Ground state of 24 particles with the Riesz repulsion 1/r² in a hard-walled disc

24 identical classical particles are confined to the disc ρ ≤ 1 in 2 dimensions. Each of the 276 pairs adds v = 1/r², with r the straight-line distance. Enclose the lowest energy E₀ over all configurations.

Bounds, including the cost of any other n, are rounded outwards (lower ones down, upper ones up) after allowing for numerical error, which can move even a round value. Gaps come from the printed bounds.

The tangent in r² at r = 1.44 gives v ≥ 0.9645 − 0.23257r² (rounded outwards). All points lie in a ball of squared radius 1, so Σ_pairs r² ≤ 576, and E₀ ≥ 132. A regular 24-gon at ρ = 1 has the distances 0.261, 0.518, 0.765, 1, 1.218, 1.414, 1.587, 1.732, 1.848, 1.932, 1.983, 2. Unrounded, they give v = 14.7, 3.73, 1.71, 1.00, 0.675, 0.500, 0.397, 0.333, 0.293, 0.268, 0.254, 0.250, so E₀ ≤ 576.

The best of 600 numerical descents (no symmetry), with its particles grouped by ρ, and with distances and energies from the unrounded positions:
particles | ρ | azimuths φ (°) | nearest r | Σv within
1 | 0.0005 | – | 0.525 | 0
6 | 0.525 | 46 106 166 226 286 346 | 0.48 to 0.49 | 31.73
17 | 1 | 0 21 42 64 85 106 127 148 169 191 212 233 254 275 296 318 339 | 0.36 to 0.37 | 204.02
Pairs between rows add 21.76 (1 with 2), 17.00 (1 with 3), 140.80 (2 with 3). The total, verified and rounded up, gives E₀ ≤ 415.31.

Let K(x, x′) = Σ_m K_m(ρ, ρ′) cos m(φ − φ′). If each K_m is a positive semidefinite form in a few functions of ρ, then Σ_ij K, with i = j included, is a sum of squares. Subtracting it and sharing the one-body terms among the pairs gives E₀ ≥ 276 min [v − 2K(x, x′) + W(x) + W(x′)] with W = −K(x, x)/23. With functions adapted to the trial configuration above, a semidefinite program picks K at sampled positions, and the minimum is then bounded rigorously on small cells that cover all positions. Its dual, the relaxed optimum, is a pair distribution that no configuration need have. The table gives its (uncertified) particle count and mean ρ in zones cut midway between the rows above. Gaps are relative to 24a|v′(a)| = 358, with a = 0.366 the median nearest distance.
functions for m = 0, 1, … | relaxed optimum | lower bound | gap | seconds
4 2 1 1 1 | 0.05 at 0.1, 2.25 at 0.39, 21.7 at 1 | 282 | 37% | 6.6
4 3 2 2 2 1 1 1 | 0.04 at 0.12, 4.19 at 0.41, 19.77 at 1 | 368.1 | 13% | 7.0
6 4 4 3 3 3 2 2 1 1 1 1 | 1 at ≈0, 5.84 at 0.53, 17.16 at 1 | 408.42 | 1.9% | 9.2
8 6 6 5 5 4 4 4 3 3 2 2 2 1 1 1 1 1 | 1 at ≈0, 6.36 at 0.53, 16.64 at 1 | 414.82 | 0.14% | 19
10 9 8 8 7 7 6 6 5 5 5 4 4 4 3 3 2 2 2 1 1 1 1 1 | 1 at ≈0, 6.35 at 0.53, 16.65 at 1 | 414.84 | 0.13% | 26

A harmonic costs nothing on a thin ring where its own sum vanishes. On the trial's largest row, the unrounded angles give Σ_ij cos m(φ − φ′) = 5×10⁻⁷, 0, 0, 0, 4×10⁻⁵, 0.01, 3×10⁻⁸, 0, 0, 1×10⁻⁷, 0.03, 0.0002, 3×10⁻⁹, 0 for m = 1 to 14. Of the best kernel's gap of 0.47 (with shares from unrounded values), 29% is the trial's Σ_ij K, led by m = 0 (25%) and m = 6 (3%). Passing from sampled positions to whole cells loses 44%, and the rest is pairs above the minimum.

The number n of particles with ρ < 0.75 is 7 in the trial and 7.35 in the best kernel's relaxed optimum. Once n is fixed, pairs with two, one or no particles there can have separate minima. For n = 7 a new kernel gives 21 × 1.22824 + 119 × 1.51185 + 136 × 1.53971 ≥ 415.10. One more kernel is made for n = 0 to 6 together and one for n = 8 to 24 together (38 s in all), and each n takes the best bound from any kernel, the earlier ones included:
n | E, at least
0 to 4 | 429.85
5 | 424.96
6 | 419.61
7 | 415.10
8 | 415.72
9 | 418.66
10 to 24 | 421.72
Every ground state thus has n = 7, and any other n costs at least 0.41 more. In all, 415.10 ≤ E₀ ≤ 415.31, a gap of 0.059% against the tangent's 79%.